The saturation field of the spin-(½, 1, ½) Heisenberg trimerized chain

Each cell n ∈ ℤ has spins aₙ, bₙ and cₙ of lengths ½, 1 and ½ (ħ = 1), and

H = H₀ − h Sᶻ_total, with H₀ = Σₙ [aₙ·bₙ + bₙ·cₙ + 2 cₙ·aₙ₊₁].

Bracket h_sat, the least h at which the polarized state is a ground state.

Upper bounds are rounded up.

The polarized state has ⟨H₀⟩ = 2 × 1/2 + 2 × 1/4 = 1.5 per cell. A magnon (one spin lowered by a step) of momentum k costs an eigenvalue of h + T, where the Hermitian matrix T has

T_aa = −2, T_bb = −1, T_cc = −2, T_ab = 0.5√2, T_ac = e^(−ik), T_bc = 0.5√2.

With u = cos k, det(h + T) = h³ − 5h² + 6h + u − 1. This is h(h − 3)(h − 2) at k = 0 and (h − 1)(h² − 4h + 2) at k = π. Over all k, the largest root in h occurs at k = π. Below it a magnon lowers the energy, so h_sat ≥ h₁ = 2 + √2 ≈ 3.41421.

For each spin let ν = s − Sᶻ and β = S⁺/√(2s). Then, summing the quadratic form over sites, H = const + β†(h + T)β + V, with

V = Σₙ [ν(aₙ)ν(bₙ) + ν(bₙ)ν(cₙ) + 2 ν(cₙ)ν(aₙ₊₁) + (h − 1) ν(bₙ)(ν(bₙ) − 1)/2].

Every part is nonnegative at h₁, so h_sat = h₁ exactly.

For comparison, H is the sum of the translates of

K = a₂·b₂ + b₁·c₁ + 2 c₁·a₂ − h[aᶻ₂ + (1/2) (bᶻ₁ + bᶻ₂) + cᶻ₁],

whose polarized state lies below all its states with 1, 2, 3 and 4 magnons beyond h ≈ 3.414214, 2.607, 2.050 and 1.604 respectively (no larger number needs more than the highest of these), so h_sat ≤ 3.41422.

With coupling g on cₙ·aₙ₊₁, the cluster b₁…a₃ confirms each h₁ as h_sat to 0.00001:

g | h₁ | reached at
−2 | 2 | k = 0
0.5 | (5 + √17)/4 ≈ 2.2808 | k = π
1 | (3 + √5)/2 ≈ 2.6180 | k = π
3 | (5 + √13)/2 ≈ 4.3028 | k = π
4 | 3 + √5 ≈ 5.2361 | k = π
6 | 4 + √10 ≈ 7.1623 | k = π